Free energy of the spin-½ Heisenberg model on the square lattice with two types of bond at T = 4

The infinite square lattice has sites A, B, C and D in each cell (x,y). With a bare letter meaning cell 0, the bonds of type 1 are the translates of A–B, A–C, B–D and C–D; those of type 2 are the translates of A–B(−1,0), A–C(0,−1), B–D(0,−1) and C–D(−1,0). Each site has Pauli matrices σ = (X, Y, Z), and H is the sum of σᵢ·σⱼ over bonds of type 1 and −(1/2) σᵢ·σⱼ over bonds of type 2. Bound f = −T ln tr e^(−H/T) per site.

Bounds are rounded outwards (lower ones down, upper ones up). Gaps and their scale Δ come from the printed numbers, and Δ is rounded up.

Cover the lattice with copies of a tile of N sites. The product of their Gibbs states gives Nf ≤ −T ln tr e^(−H_tile/T) + ⟨cut bonds⟩ (Gibbs–Bogoliubov). For a lower bound, put bonds related by H's symmetries in one class, and divide each coupling in the tile by the share of its class that the tiles keep. H is then the mean of that tiling's symmetric images, and as f is concave in H, Nf is at least the scaled tile's free energy.

The tile 1 = A, 2 = B, 3 = C, 4 = D has these levels.
total spin 0: −8, 0
total spin 1: −4, 0 (×2)
total spin 2: 4
The trace is e^(2) + 3e^(1) + 7 + 5e^(−1) ≈ 24.383, and the cut bonds average zero, so f ≤ −3.1938. It lacks a class of bond, and so gives no lower bound.

These are the bounds from the tiles found to keep the most squared coupling, with times that leave out that search.
N | bonds kept | f ≥ | f ≤ | time
4 | 4 of 8 | – | −3.1938 | <0.01 s
8 | 10 of 16 | −3.4283 | −3.2130 | 0.03 s
12 | 16 of 24 | −3.3865 | −3.2194 | 3 s

Now order the sites by y, then x, then letter. Give each a shield, a few earlier sites, and let h be its bonds to earlier sites. By strong subadditivity, f is at least the mean over sites of ⟨h⟩ − T[S(site and shield) − S(shield)]. Each term alone is at least −T ln λmax(R), where R is e^(−h/T) traced over the site.
A has the earlier neighbours B(−1,0), C(0,−1), and R has eigenvalues 2.000, 2.116 (×3). Its shield then grows by D(−1,0), D(0,−1), C(1,−1), D(1,−1).
B has the earlier neighbours A, D(0,−1), and R has eigenvalues 2.205 (×3), 2.476. Its shield then grows by C(1,−1), D(−1,0), D(1,−1), C(2,−1).
C has the earlier neighbours A, D(−1,0), and R has eigenvalues 2.205 (×3), 2.476. Its shield then grows by B, C(1,−1), C(−1,0), D(1,−1).
D has the earlier neighbours C, B, and R has eigenvalues 2.000, 2.621 (×3). Its shield then grows by C(1,−1), D(1,−1), D(−1,0), C(2,−1).
So −ln(2.116 × 2.476 × 2.476 × 2.621) gives f ≥ −3.53. The Markov entropy decomposition instead minimizes that mean over density matrices that agree wherever their images under H's symmetries overlap, with shields grown to k sites. Its gap to the best tiling's f ≤ −3.2194 is given relative to Δ = 0.516, the most that the best lower bound lets f lie below −T ln 2.
k | unknown averages | f ≥ | gap/Δ | time
2 | 5 | −3.3851 | 32% | 0.2 s
3 | 20 | −3.2982 | 15% | 0.3 s
4 | 67 | −3.2900 | 14% | 0.5 s
5 | 345 | −3.2882 | 13% | 3 s
6 | 1334 | −3.2880 | 13% | 24 s

These are some uncertified averages in the density matrices that attain those bounds, with a dash where none of them holds the sites.
average | k = 2 | k = 3 | k = 6
⟨XX⟩ on A, B | −0.330 | −0.304 | −0.299
⟨XX⟩ on A, B(−1,0) | 0.157 | 0.119 | 0.108
⟨ZZ⟩ on A, D(−1,0) | −0.369 | −0.087 | −0.055
⟨ZZ⟩ on B(−1,0), C(0,−1) | 0.333 | 0.035 | 0.026
⟨ZZ⟩ on C(0,−1), D(−1,0) | – | −0.030 | −0.010
⟨ZZ⟩ on C, B | 0.333 | 0.143 | 0.116
⟨ZZ⟩ on D(−1,0), B | – | 0.284 | 0.021
⟨ZZ⟩ on C, C(1,−1) | – | 0.055 | 0.005

For comparison, the high-temperature series −T ln 2 − (15/8)T⁻¹ − (7/8)T⁻² + (37/32)T⁻³ is no bound. It is set beside the bounds on f here.
T | k = 4 ≥ | tiles ≤ | series
16 | −11.212 | −11.195 | −11.211
8 | −5.794 | −5.761 | −5.791
4 | −3.290 | −3.219 | −3.278
2 | −2.414 | −2.253 | −2.398
1 | −2.300 | −2.049 | −2.287